Anisotropic Rabi model: lowest level of a sector

A doublet (σz = ±1, σ₊ = σ₋† = |↑⟩⟨↓|) couples to an untruncated oscillator a. In units of a's quantum,
H = a†a + 0.25σz + 1.5(aσ₊ + a†σ₋) + 0.6(a†σ₊ + aσ₋).
Enclose the lowest energy E among the states that H connects to |0,↓⟩ (no quanta).

Bounds are rounded outwards (lower ones down, upper ones up). Gaps, misses and percentage errors come from the printed numbers.

aσ₊ annihilates |0,↓⟩, and a†σ₊ and a†σ₋ alternately generate |0,↓⟩, |1,↑⟩, |2,↓⟩, |3,↑⟩, |4,↓⟩, …. In this chain d(n) = ⟨n|H|n⟩ and β(n) = ⟨n−1|H|n⟩², counting sites from 0.
|2j,↓⟩: d(2j) = 2j − 0.25, β(2j) = 2.25(2j).
|2j+1,↑⟩: d(2j+1) = (2j+1) + 0.25 = 2j + 1.25, β(2j+1) = 0.36(2j+1).
Thus d = −0.25, 1.25, 1.75, 3.25, 3.75, 5.25, 5.75, 7.25, … and β = 0, 0.36, 4.5, 1.08, 9, 1.8, 13.5, 2.52, ….

For any weight q > 0, a link can lower the energy by at most qψ(n)² + (β/q)ψ(n−1)², by a completed square. So H ≥ diag R, with R(n) = d(n) − q(n) − β(n+1)/q(n+1) and q(0) = 0. The weights q(2j) = 2j and q(2j+1) = 0.32(2j+1) give
R(2j) = 2j − 0.25 − 2j − 1.125 = −1.375,
R(2j+1) = 2j + 1.25 − 0.32(2j+1) − 2.25 = 1.36j − 1.32.
So R = −1.375, −1.32, −1.375, 0.04, −1.375, … and E ≥ R(0) = −1.375.

Now keep sites 0 to 7 exact. For the tail, q(2j) = 0.9(2j) and q(2j+1) = 0.75(2j+1) give
R(2j) = 2j − 0.25 − 0.9(2j) − 0.48 = 0.2j − 0.73,
R(2j+1) = 2j + 1.25 − 0.75(2j+1) − 2.5 = 0.5j − 2.
Beyond site 7, R(n) ≥ R(9) = 0 ≥ x = −1.086, so there the pivots of H − x, eliminated inwards by p(n) = d(n) − x − β(n+1)/p(n+1), are at least q(n). From q(8) = 7.2, rounding down:
p(7): 8.336 − 18/7.2 → 5.836
p(6): 6.836 − 2.52/5.836 → 6.404
p(5): 6.336 − 13.5/6.404 → 4.227
p(4): 4.836 − 1.8/4.227 → 4.41
p(3): 4.336 − 9/4.41 → 2.295
p(2): 2.836 − 1.08/2.295 → 2.365
p(1): 2.336 − 4.5/2.365 → 0.433
p(0): 0.836 − 0.36/0.433 → 0.004
All are positive, so E ≥ −1.086. The state ψ = (36, −50, 45, −20, 14, −4, 2) has Σψ² = 6437 and Σdψ² = −324 + 3125 + 3543.75 + 1300 + 735 + 84 + 23 = 8486.75, and the links subtract 2(1800√0.36 + 2250√4.5 + 900√1.08 + 280√9 + 56√1.8 + 8√13.5) ≥ 15465.6, so ⟨H⟩ ≤ (8486.75 − 15465.6)/6437 ≤ −1.084.

The coupling lowers the level by S = d(0) − E ≈ 0.835. Each row is a separate certificate, whose pivots keep more digits than the worked ones.
last site kept | lower (pivots) | upper (chain cut there) | gap/S | time
1 | −1.54 | −0.46 | 1.3 | 4 ms
2 | −1.50 (tail) | −0.94 | 0.67 | 4 ms
4 | −1.087 | −1.073 | 0.017 | 4 ms
6 | −1.08488 | −1.08444 | 5.3e-4 | 4 ms
8 | −1.0848057 | −1.0847982 | 9.0e-6 | 5 ms
10 | −1.084804302 | −1.084804226 | 9.1e-8 | 4 ms
(tail): set by the least R further out.

The bound −1.375 misses by 35% of S, of which 42% is ⟨R⟩ − R(0) and 58% the dropped squares. Uncertified, ⟨a†a⟩ ≈ 1.35 and ⟨σz⟩ ≈ −0.088.

Second-order perturbation theory about site 0 gives −0.25 − 0.36/1.5 ≈ −0.490, which is too high by 71% of S. Fourth order adds (0.36/1.5²)(0.36/1.5 − 4.5/2) ≈ −0.322, and the sum, −0.812, is too high by 33% of S. Without the odd links (rotating-wave approximation) the lowest level is in the pair |1,↑⟩, |2,↓⟩, at 1.5 − √(0.25² + 4.5) ≈ −0.6360, which is too high by 54% of S.

With the couplings scaled by λ, new round weights, and the miss and S taken from each row's upper bound:
λ | bound from the least R | E | its miss/S
0.25 | −0.27250 | [−0.26636, −0.26635] | 38%
0.5 | −0.34000 | [−0.33782, −0.33781] | 2.5%
1.5 | −4.58 | [−2.53, −2.52] | 91%
2 | −7.95 | [−4.47, −4.46] | 83%
3 | −19.20 | [−9.98, −9.97] | 95%